Delsarte–Yudin bounds for 88 particles on the sphere S⁶ with the Coulomb repulsion 1/r

N = 88 classical particles lie on the unit sphere in ℝ⁷, and r is the chord between two. The energy E sums 1/r over all 3828 pairs, and E₀ is its minimum.

Bounds are rounded outwards (lower ones down, upper ones up). Gaps come from the printed bounds.

With t = x·y = 1 − r²/2, a pair has f(t) = 1/(2 − 2t)^(1/2). The zonal polynomials of S⁶ are P₁ = t, P₂ = (7t² − 1)/6, P₃ = (3t³ − t)/2, P₄ = (33t⁴ − 18t² + 1)/16, P₅ = (143t⁵ − 110t³ + 15t)/48, P₆ = (143t⁶ − 143t⁴ + 33t² − 1)/32, … By the addition theorem, each structure factor S_k = 1 + (1/44) Σ_pairs P_k(t) is a sum of squares. For h = Σ c_k P_k,
E = 3872 c₀ − 44 h(1) + Σ_pairs (f − h) + 44 Σ_(k≥1) c_k S_k,
so E₀ ≥ 3872 c₀ − 44 h(1) if h ≤ f and c₁, c₂, … ≥ 0.

Where should h touch f? The uniform moments are ⟨t^j⟩ = 0, 1/7, 0, 1/21, 0, 5/231, … If S₁ to S_m vanished, a particle's 87 partners would have Σ t^j = 88⟨t^j⟩ − 1 = −1, 81/7, −1, 67/21, −1, 19/21, … up to j = m. Rule m, the Gauss or Radau quadrature for these sums, puts w partners at each root t of a polynomial. As f's derivatives are nonnegative, its Hermite interpolant there is an h ≤ f. Each has c_k ≥ 0, and proves E₀ ≥ 44 Σ w f. The last column is the rule's own 1 + Σ w P_(m+1)(t), which no real configuration can make negative. All entries are calculated from the unrounded t and w.
m | polynomial | t (w) | f(t) | lower bound | S_(m+1)
1 | 87t + 1 | −0.011 (87) | 0.7031 | 2691 | −13
2 | (t + 1)(301t − 37) | −1 (10.41), 0.123 (76.59) | 0.5000, 0.7550 | 2773.4 | −14
3 | 280t² + 21t − 37 | −0.403 (40.4), 0.328 (46.6) | 0.5970, 0.8625 | 2829.7 | −3.3
4 | (t + 1)(333t² − 32t − 37) | −1 (2.03), −0.289 (47.01), 0.385 (37.95) | 0.5000, 0.6229, 0.9015 | 2838.76 | −2.4
5 | 159t³ + 63t² − 39t − 7 | −0.665 (10.95), −0.156 (44.83), 0.425 (31.22) | 0.5479, 0.6577, 0.9324 | 2842.28 | 1.0
At m = 6 the rule needs w = −4.7 at t = −1. Rule 5 has S₇ = 3.1, S₈ = 0.98, S₉ = −0.53, S₁₀ = 1.1, S₁₁ = 1.5.

For an explicit h of degree 5, round the nodes to −0.7, −0.7, −0.2, −0.2, 0.4, 0.4 (doubled where h is tangent). Calculated unrounded and shown to 5 decimals, f's divided differences are
order 0: 0.54233, 0.54233, 0.6455, 0.6455, 0.91287, 0.91287
order 1: 0.15951, 0.20634, 0.26896, 0.44562, 0.76073
order 2: 0.09367, 0.12523, 0.29444, 0.52517
order 3: 0.06312, 0.15383, 0.38455
order 4: 0.08246, 0.20974
order 5: 0.11571
h = 0.54233 + 0.15951(t + 0.7) + 0.09367(t + 0.7)² + 0.06312(t + 0.7)²(t + 0.2) + 0.08246(t + 0.7)²(t + 0.2)² + 0.11571(t + 0.7)²(t + 0.2)²(t − 0.4)
= 0.70677 + 0.35063t + 0.26326t² + 0.25437t³ + 0.24446t⁴ + 0.11571t⁵
= 0.75602 + 0.45295 P₁ + 0.33994 P₂ + 0.22892 P₃ + 0.11852 P₄ + 0.03884 P₅.
Here f − h = (t + 0.7)²(t + 0.2)²(t − 0.4)² f⁽⁶⁾(ξ)/720 ≥ 0, h(1) = 1.9352 and E₀ ≥ 2842.1.

Rule 5 violates S₉ ≥ 0. Linear programs go further, with h ≤ f proved in interval arithmetic.
degree | k > 5 held at S_k ≈ 0 | nearest shells t (w) with w ≥ 0.01, uncertified | lower bound | next S_k ≤ −0.002 (k ≤ 20) | seconds
9 | 9 | −0.401 (11.19), −0.114 (38.19), 0.429 (30.33) | 2842.473 | – | 0.06

The best of 1000 numerical descents has, numerically, 7 kinds of site, with t from −1 to 0.555. Its verified energy gives 2842.473 ≤ E₀ ≤ 2843.352. Random positions average 2916.57, so the correlation energy (the amount that the upper bound saves) is 73.22. Relative to the correlation energy, the gap is 208% at degree 1, 96% at 2, 19% at 3, 6.3% at 4, 1.5% at 5 and 1.2% at 9.

Of the remaining gap of 0.879, Σ (f − h) supplies 58.4% (all shares are uncertified, and from unrounded values). Here the trial's pairs are assigned to the relaxed optimum's nearest shell in t:
r | partners, relaxed | partners, trial | share of gap
1.068 | 30.3 | 31.41 | 43.2%
1.493 | 38.2 | 35.77 | 6.1%
1.674 | 11.2 | 10.77 | 0.5%
1.850 | 7.30 | 9.05 | 8.6%
The S_k supply 41.6%. Forbidding P_k at degree 9 adds the last column to the relative gap. A 0 means zero within the solvers' tolerance.
k | c_k | relaxed S_k | trial S_k | share of gap | loss
1 | 0.456 | 0 | 1.2×10⁻⁸ | under 0.1% | 862%
2 | 0.347 | 0 | 0.00017 | 0.3% | 187%
3 | 0.241 | 0 | 6.3×10⁻⁵ | 0.1% | 81%
4 | 0.130 | 0 | 0.039 | 25.3% | 16%
5 | 0.0490 | 0 | 0.015 | 3.8% | 4.4%
6 | 0 | 1.2 | 1.5 | 0% | 0
7 | 0 | 2.7 | 2.3 | 0% | 0
8 | 0 | 0.97 | 0.79 | 0% | 0
9 | 0.00879 | 0 | 0.27 | 12.1% | 0.25%

No slack term can exceed the gap, so a ground state has every r ≥ 0.37 (by interval bounds on the last f − h; the trial's least is 0.944) and S₁ ≤ 0.879/(44c₁) ≤ 0.044, or |Σx| ≤ 2.0.